Spin conditions in density-matrix bounds: AlAs, (8e, 8o)

The bond length is set to 2.30 Å. H is the Coulomb Hamiltonian of 8 electrons in the 8 natural orbitals of a CASSCF/cc-pVDZ solution, averaged equally over ³B₁ and ¹B₁, with 19 inner orbitals (10 a₁, 1 a₂, 4 b₁, 4 b₂) kept full. This finite model is defined by its integrals in double precision, and its lower bounds say nothing about the continuum.

Orbitals (C2v labels; main atomic weights):
1 (a₁): mainly s (σ); As 4s 75%, Al 3s 12%
2 (a₁): σ; Al 3s 45%, As 4p 41%
3 (b₂): π; As 4p 73%, Al 3p 26%
4 (a₁): mixed σ; Al 3p 43%, Al 3s 28%
5 (b₁): π; As 4p 85%, Al 3p 14%
6 (b₂): π*; Al 3p 69%, As 4p 27%
7 (a₁): σ*; Al 3p 37%, As 4p 28%, non-valence 14%
8 (b₁): π*; Al 3p 64%, As 4p 14%, non-valence 22%

The determinant Φ with occupations |22211000⟩ and unpaired spins up lies at −2476.0431 hartree. E is H's lowest triplet eigenvalue, in millihartree (mEh) from there, and −E will be called the correlation energy. How much does each way of imposing the spin tighten the lower bound, and can the bounds order the triplet and the singlet of this H?

Energy bounds are rounded outwards (lower ones down, upper ones up). The gaps and percentages that follow come from the printed numbers.

⟨H⟩ is linear in the one- and two-electron density matrices (the moments), so its minimum under conditions that every state obeys is a lower bound, here certified in interval arithmetic. The minimizing moments are called the optimum. With annihilators a, occupations n = a†a and their total N, ⟨B†B⟩ ≥ 0 for any linear combination B of monomials aa (D), a†a† (Q) or a†a (G). For aaa (T1) or a†aa (T2), the three-electron terms cancel in ⟨B†B + BB†⟩ ≥ 0. T2′ is ⟨B†B + CC†⟩ ≥ 0, where C is of type a†aa and B adds single annihilators to it.

Full CI (592 ³B₁ functions) gives a state Ψ with the leading weights |22211000⟩ 0.910, |22011200⟩ 0.016, |21121100⟩ 0.013, |21211010⟩ 0.010, |22110101⟩ 0.0065, |21111110⟩ 0.0040 and occupations 1.988, 1.934, 1.932, 1.016, 0.990, 0.077, 0.033, 0.030. Another triplet lies only about 4.7 mEh higher, so an optimum may resemble a mixture of states more than Ψ. Ψ proves E ≤ −62.788 and is numerically exact, so a lower bound's gap to that is its own slack. The lowest singlet (¹B₁, led by |22211000⟩ 0.905, |22011200⟩ 0.017) is at most −47.239, the lowest quintet (⁵B₁, led by |22111100⟩ 0.938, |21121100⟩ 0.013) is at most 39.4 and the lowest septet (⁷A₁, led by |21111101⟩ 0.970, |21101111⟩ 0.0092) is at most 246.9.

With only ⟨X(N − 8)⟩ = 0, for X = 1 or a†a, every spin is admitted. ⟨X(S_z − 1)⟩ = 0 admits every S ≥ 1. ⟨S²⟩ = 2 on spin-averaged moments admits mixtures, such as 2/3 singlet and 1/3 quintet (2/3×0 + 1/3×6 = 2). Those trial states give 2/3×(−47.239) + 1/3×39.4 ≈ −18.4, which is above E, so this mixture does no harm. One can also fix ⟨S²⟩ together with any S_z of the triplet. In the top component, S_z = 1, which is Ψ's and has 5 ↑ and 3 ↓ electrons, ⟨S₋S₊⟩ = 2 − 1×2 = 0, so ⟨XS₊⟩ = 0 as well.

Lower bounds on E, with gaps over the correlation energy (– was not run):
imposed | moments | DQG | DQG+T1 | DQG+T1+T2′ | seconds | ⟨S²⟩ at DQG
no spin | 352 | −102.3 (63%) | −86.5 (38%) | −65.89 (4.9%) | 0.08/0.2/1.4 | 1.76
S², averaged | 352 | −101.3 (61%) | −84.4 (34%) | −65.34 (4.1%) | 0.08/0.2/1.4 | 2.00
S_z = 1 alone | 876 | −82.29 (31%) | −71.75 (14%) | – | 0.4/0.9 | 2.10
S², S_z = 0 | 876 | −100.2 (60%) | −82.40 (31%) | – | 0.4/0.8 | 2.00
S², S_z = 1, S₊ | 876 | −81.00 (29%) | −71.35 (14%) | −63.446 (1.0%) | 0.5/0.9/6.8 | 2.00

The top component closes 53% of the averaged DQG gap.

With S_z = 1 alone, the DQG optimum breaks ⟨XS₊⟩ = 0 for X = a†₅↓a₅↑.
term of XS₊ | Ψ | that optimum
a†₁↑a†₅↓a₅↑a₁↓ | 0.000 | −0.003
a†₂↑a†₅↓a₅↑a₂↓ | 0.000 | 0.001
a†₃↑a†₅↓a₅↑a₃↓ | −0.001 | 0.015
a†₄↑a†₅↓a₅↑a₄↓ | −0.002 | 0.001
n₅↓ − n₅↑n₅↓ | 0.004 | 0.032
a†₅↓a†₆↑a₆↓a₅↑ | −0.001 | 0.000
a†₅↓a†₇↑a₇↓a₅↑ | 0.000 | 0.001
a†₅↓a†₈↑a₈↓a₅↑ | 0.000 | −0.005
sum | 0.000 | 0.042

Even in the top component, the DQG optimum violates T1, for example on orbitals 5 [π] and 8 [π*]. For B = a₈↑a₅↓a₅↑ (braces are anticommutators), {B†, B} = n₅↑n₅↓n₈↑ + (1−n₅↑)(1−n₅↓)(1−n₈↑) = 1 − n₅↑ − n₅↓ − n₈↑ + n₅↑n₅↓ + n₅↑n₈↑ + n₅↓n₈↑ has the mean 0.005 in Ψ, but −0.008 in that optimum. Alone, this inequality gives E ≥ −80.92, closing 0.4% of the gap.

There too, the DQG optimum violates T2, for example on orbitals 3, 5 [π] and 8 [π*]. For B = a†₃↓a₈↑a₅↑, {B†, B} = (1−n₃↓)n₅↑n₈↑ + n₃↓(1−n₅↑)(1−n₈↑) = n₃↓ − n₃↓n₅↑ − n₃↓n₈↑ + n₅↑n₈↑ has the mean 0.001 in Ψ, but −0.007 in that optimum. Alone, this inequality gives E ≥ −80.97, closing 0.2% of the gap.

With averaged moments, the DQG optimum violates T1, for example on orbitals 3 [π] and 6 [π*]. For B = a₆↑a₃↓a₃↑, {B†, B} = n₃↑n₃↓n₆↑ + (1−n₃↑)(1−n₃↓)(1−n₆↑) = 1 − n₃↑ − n₃↓ − n₆↑ + n₃↑n₃↓ + n₃↑n₆↑ + n₃↓n₆↑ has the mean 0.005 in the averaged Ψ, but −0.029 in that optimum.

The singlet is bounded with averaged moments and ⟨S²⟩ = 0. With the top component's bounds and the two trial energies, that encloses its height above the triplet.
conditions | singlet ≥ | at least | at most
DQG | −82.6 | −82.6 − (−62.788) = −19.812 | −47.239 − (−81.00) = 33.761
DQG+T1 | −66.96 | −66.96 − (−62.788) = −4.172 | −47.239 − (−71.35) = 24.111
DQG+T1+T2′ | −49.56 | −49.56 − (−62.788) = 13.228 | −47.239 − (−63.446) = 16.207
DQG+T1+T2′ proves that the triplet is the lower of the two in these orbitals, and the last rung pins the splitting to a width of 2.979, or 19% of the trial energies' difference.